Proving Temple's hypothesis for ¹Σ⁺, ³Σ⁺ and ³Π in LiH₃⁴⁺ (line, R = 0.8 bohr)

Two electrons move in the continuum around fixed nuclei: H(1), Li, H(2) and H(3) lie on a line in that order, with spacing R, where R = 0.8. In atomic units Ĥ = h₁ + h₂ + 1/r₁₂, with h = −∇²/2 − 1/r_H(1) − 3/r_Li − 1/r_H(2) − 1/r_H(3). Energies omit the nuclear repulsion, 1/0.8 + 2·3/0.8 + 1/1.6 + 3/1.6 + 1/2.4 ≈ 11.667. The point group is C∞v, of whose rotations about the z axis only multiples of 45° are used to sort the states. In each of the sectors ¹Σ⁺ (totally symmetric), ³Σ⁺ and ³Π (transforming like x), the levels are E₀ ≤ E₁ ≤ …, with each multiplet counted once. How much repulsion must a bound on E₁ keep for Temple's inequality to bound E₀?

Bounds are rounded outwards (lower ones and ρ down, upper ones up). Gaps and widths come from the printed numbers, and the gaps are rounded up.

For a normalized ψ of K symmetrized correlated Gaussians, λ = ⟨Ĥ⟩ is an upper bound and r = (Ĥ − λ)ψ is the residual. If λ < ρ ≤ E₁, then (Ĥ − E₀)(Ĥ − ρ) ≥ 0, which gives Temple's E₀ ≥ λ − ‖r‖²/(ρ − λ). Even with half its kinetic energy, h is certified to stay above −12.8. So with T the electrons' kinetic energy and any s > 0, Ĥ + c ≥ (T + s)/2 for c = 25.6 + s/2. Dividing the product by Ĥ + c discounts the residual's short wavelengths, and gives the weighted bound E₀ ≥ λ − μ(ρ + c)/(ρ − λ) for a certified μ ≥ 2⟨r|(T + s)⁻¹|r⟩. Both norms are rounded up far enough to cover the rounding of λ.

The states of h below −0.87 are counted by the eigenvalues above 1 of its Birman–Schwinger kernel. Expanding that in 2024 Sturmians, with a bound on the rest, shows that eigenvalue number 31 is at most 0.955, so there are only 30: 10×σ + 6×π + 3×δ + φ. Gaussian orbitals |i⟩ approximate those, and 3×σ + 2×π more, marked °, allow for correlation. Bounds on their residuals prove h ≥ Σ eᵢ|i⟩⟨i| − 0.87(1 − P), where P projects on all 37. These are the main ones used below, with their radius about the centre of charge, their mean inverse distance from each kind of centre (which shows where they sit) and their e:

orbital | √⟨r²⟩ | ⟨1/r_H(1)⟩ | ⟨1/r_Li⟩ | ⟨1/r_H(2)⟩ | ⟨1/r_H(3)⟩ | e
1σ | 0.607 | 1.23 | 3.04 | 1.30 | 0.65 | −7.611
2σ | 1.12 | 0.93 | 1.08 | 1.58 | 1.16 | −4.239
1π | 1.29 | 0.77 | 1.02 | 0.86 | 0.60 | −3.160
3σ | 1.55 | 1.18 | 1.11 | 0.74 | 0.68 | −3.155
4σ | 1.8 | 0.66 | 0.74 | 0.71 | 0.87 | −2.282
2π | 2.0 | 0.59 | 0.61 | 0.64 | 0.61 | −1.960
5σ | 2.3 | 0.52 | 0.61 | 0.79 | 0.61 | −1.945
3π | 2.8 | 0.45 | 0.52 | 0.47 | 0.38 | −1.598
6σ | 3.1 | 0.54 | 0.54 | 0.39 | 0.33 | −1.531
4π | 3.0 | 0.40 | 0.39 | 0.40 | 0.42 | −1.170
5π | 3.9 | 0.34 | 0.35 | 0.36 | 0.35 | −1.099
9σ | 4.1 | 0.31 | 0.35 | 0.41 | 0.34 | −1.093
10σ | 5.2 | 0.31 | 0.31 | 0.25 | 0.22 | −0.913
11σ° | 2.1 | 0.89 | 1.19 | 1.39 | 1.34 | −0.443
7π° | 2.2 | 0.81 | 0.98 | 0.99 | 0.65 | −0.309
13σ° | 2.1 | 1.09 | 2.91 | 0.86 | 0.51 | 0.184

Without repulsion a configuration has its bare energy, the sum of its e. A state with an electron outside P is only known to lie above −7.611 − 0.87 = −8.481, a ceiling on every bound from these orbitals. Bazley's projection restores part of the repulsion: by Cauchy–Schwarz, 1/r₁₂ is at least the operator that is (Q r₁₂ Q)⁻¹ on a set Q of configurations and 0 elsewhere, so that replacement lowers every level. A bound is set either by an eigenvalue of the matrix inside Q or by something left outside. Q starts from the lowest two configurations. Each later step adds the lowest one outside if that holds the bound down, and otherwise the one that gains most at that step. The first few give a certificate: with their bare energies D on a diagonal and a rounded matrix M ≥ Q r₁₂ Q, completing squares in D + M⁻¹ − x leaves as many negative ones as there are eigenvalues below x. That is done with the exact M⁻¹ and shown rounded, without terms under 0.0005, and rounding M and x can leave it a little below the table's row for the same configurations. The conclusions use each table's last row, and not these short certificates. Each table also shows how far below λ the two bounds on E₀ fall with that ρ, rounded up.

¹Σ⁺ has 13·14/2 (σ⊗σ) + 8·9/2 (π⊗π) + 3·4/2 (δ⊗δ) + 1·2/2 (φ⊗φ) = 134 configurations. With K = 256 (49 s), λ = −13.4447553, ‖r‖² = 0.393, s = 5, c = 28.1 and μ = 4.04×10⁻⁶.

added to Q | its bare energy | ρ set by | ρ | ρ − λ | Temple gap | weighted gap
nothing |  | 1σ 2σ | −11.850 | 1.5947553 | 0.247 | 0.0000412
(1σ)² | −7.611 − 7.611 = −15.222 | 1σ 2σ | −11.850 | 1.5947553 | 0.247 | 0.0000412
1σ 2σ | −7.611 − 4.239 = −11.850 | Q's matrix | −10.969 | 2.4757553 | 0.159 | 0.0000280
1σ 5σ | −7.611 − 1.945 = −9.556 | Q's matrix | −10.943 | 2.5017553 | 0.158 | 0.0000278
1σ 4σ | −7.611 − 2.282 = −9.893 | Q's matrix | −10.930 | 2.5147553 | 0.157 | 0.0000276
1σ 11σ° | −7.611 − 0.443 = −8.054 | Q's matrix | −10.917 | 2.5277553 | 0.156 | 0.0000275
1σ 9σ | −7.611 − 1.093 = −8.704 | Q's matrix | −10.906 | 2.5387553 | 0.155 | 0.0000274
all 134 |  | Q's matrix | −10.854 | 2.5907553 | 0.152 | 0.0000269

Dropping the repulsion already gives ρ > λ. For the first three, with x = −10.944:

rows of M | rows of M⁻¹, to four decimals | diagonal of D + M⁻¹ − x
0.709  −0.086  −0.034 | 1.4263  0.1163  0.0368 | −2.8517
−0.086  1.150  −0.301 | 0.1163  0.9103  0.1224 | 0.0043
−0.034  −0.301  2.271 | 0.0368  0.1224  0.4571 | 1.8451

The quadratic form is about −2.852(v₁ − 0.041v₂ − 0.013v₃)² + 1.846(v₃ + 0.067v₂)² + 0.0007v₂². Outside Q nothing is below 1σ 3σ at −10.766, so E₁ ≥ −10.944, against the table's −10.943.

³Σ⁺ has 13·12/2 (σ⊗σ) + 8·7/2 (π⊗π) + 3·2/2 (δ⊗δ) = 109 configurations. With K = 256 (41 s), λ = −11.000370, ‖r‖² = 0.360, s = 5, c = 28.1 and μ = 1.96×10⁻⁵.

added to Q | its bare energy | ρ set by | ρ | ρ − λ | Temple gap | weighted gap
nothing |  | 1σ 3σ | −10.766 | 0.234370 | 1.54 | 0.001450
1σ 2σ | −7.611 − 4.239 = −11.850 | 1σ 3σ | −10.766 | 0.234370 | 1.54 | 0.001450
1σ 3σ | −7.611 − 3.155 = −10.766 | Q's matrix | −10.089 | 0.911370 | 0.396 | 0.000388
1σ 6σ | −7.611 − 1.531 = −9.142 | Q's matrix | −10.073 | 0.927370 | 0.389 | 0.000382
1σ 13σ° | −7.611 + 0.184 = −7.427 | Q's matrix | −10.061 | 0.939370 | 0.384 | 0.000377
1σ 10σ | −7.611 − 0.913 = −8.524 | Q's matrix | −10.050 | 0.950370 | 0.379 | 0.000373
2σ 5σ | −4.239 − 1.945 = −6.184 | Q's matrix | −10.048 | 0.952370 | 0.379 | 0.000372
all 109 |  | Q's matrix | −10.024 | 0.976370 | 0.369 | 0.000363

Dropping the repulsion already gives ρ > λ. For the first three, with x = −10.074:

rows of M | rows of M⁻¹, to four decimals | diagonal of D + M⁻¹ − x
1.326  −0.112  −0.021 | 0.7594  0.0602  0.0132 | −1.0166
−0.112  1.494  −0.366 | 0.0602  0.6957  0.0893 | 0.0037
−0.021  −0.366  2.866 | 0.0132  0.0893  0.3604 | 1.2924

The quadratic form is about 1.292(v₃ + 0.010v₁ + 0.069v₂)² − 1.017(v₁ − 0.058v₂)² + 0.0010v₂². Outside Q nothing is below 1σ 4σ at −9.893, so E₁ ≥ −10.074, against the table's −10.073.

³Π has 13·8 (σ⊗π) + 8·3 (π⊗δ) + 3·1 (δ⊗φ) = 131 configurations. With K = 256 (73 s), λ = −9.941568, ‖r‖² = 0.445, s = 5, c = 28.1 and μ = 2.51×10⁻⁵. This ψ also reaches ³Φ, which Bazley's bound puts above −8.481.

added to Q | its bare energy | ρ set by | ρ | ρ − λ | Temple gap | weighted gap
nothing |  | 1σ 2π | −9.571 | 0.370568 | 1.21 | 0.001256
1σ 1π | −7.611 − 3.160 = −10.771 | 1σ 2π | −9.571 | 0.370568 | 1.21 | 0.001256
1σ 2π | −7.611 − 1.960 = −9.571 | 1σ 3π | −9.209 | 0.732568 | 0.608 | 0.000648
1σ 3π | −7.611 − 1.598 = −9.209 | Q's matrix | −9.060 | 0.881568 | 0.505 | 0.000543
1σ 5π | −7.611 − 1.099 = −8.710 | Q's matrix | −9.048 | 0.893568 | 0.499 | 0.000536
1σ 7π° | −7.611 − 0.309 = −7.920 | Q's matrix | −9.034 | 0.907568 | 0.491 | 0.000528
1σ 4π | −7.611 − 1.170 = −8.781 | Q's matrix | −9.033 | 0.908568 | 0.490 | 0.000527
all 131 |  | Q's matrix | −9.023 | 0.918568 | 0.485 | 0.000522

Dropping the repulsion already gives ρ > λ. For the first three, with x = −9.06:

rows of M | rows of M⁻¹, to four decimals | diagonal of D + M⁻¹ − x
1.357  −0.105  −0.347 | 0.7651  0.0360  0.0991 | −0.9459
−0.105  1.968  0.095 | 0.0360  0.5107  −0.0136 | −0.0003
−0.347  0.095  2.643 | 0.0991  −0.0136  0.3919 | 0.2429

The quadratic form is about −0.946(v₁ − 0.038v₂ − 0.105v₃)² + 0.253(v₃ − 0.039v₂)² + 0.0007v₂². Outside Q nothing is below 1σ 4π at −8.781, so E₁ ≥ −9.06.

Below, E₀ is enclosed by λ and the smallest gap. Separate Ritz calculations bound E₁ from above. The width of E₀'s enclosure is given relative to the ionization energy (the ion's ground energy, from a separate trial function, less this level's upper bound: −7.609 + 13.444 = 5.835 for ¹Σ⁺, −7.609 + 11.000 = 3.391 for ³Σ⁺, −7.609 + 9.941 = 2.332 for ³Π).

sector | leading configurations of E₀ → E₁ (uncertified) | E₀ | width | E₁ | E₁ − E₀
¹Σ⁺ | (1σ)² (97%) → 1σ 2σ (95%) | [−13.4447822, −13.4447553] | 0.00046% | [−10.854, −10.790] | [2.590, 2.655]
³Σ⁺ | 1σ 2σ (98%) → 1σ 3σ (97%) | [−11.000733, −11.000370] | 0.011% | [−10.024, −10.003] | [0.976, 0.998]
³Π | 1σ 1π (97%) → 1σ 2π (95%) | [−9.942090, −9.941568] | 0.022% | [−9.023, −9.005] | [0.918, 0.938]

The second Ritz value of ψ's Gaussians, −10.785 in ¹Σ⁺, −10.000 in ³Σ⁺ and −8.994 in ³Π, is above E₁ and would be a false ρ. The lowest triplet is ³Σ⁺, as the same methods give ³Π ≥ −9.942090, ³Δ ≥ −8.856 and at least −8.481 in every other sector.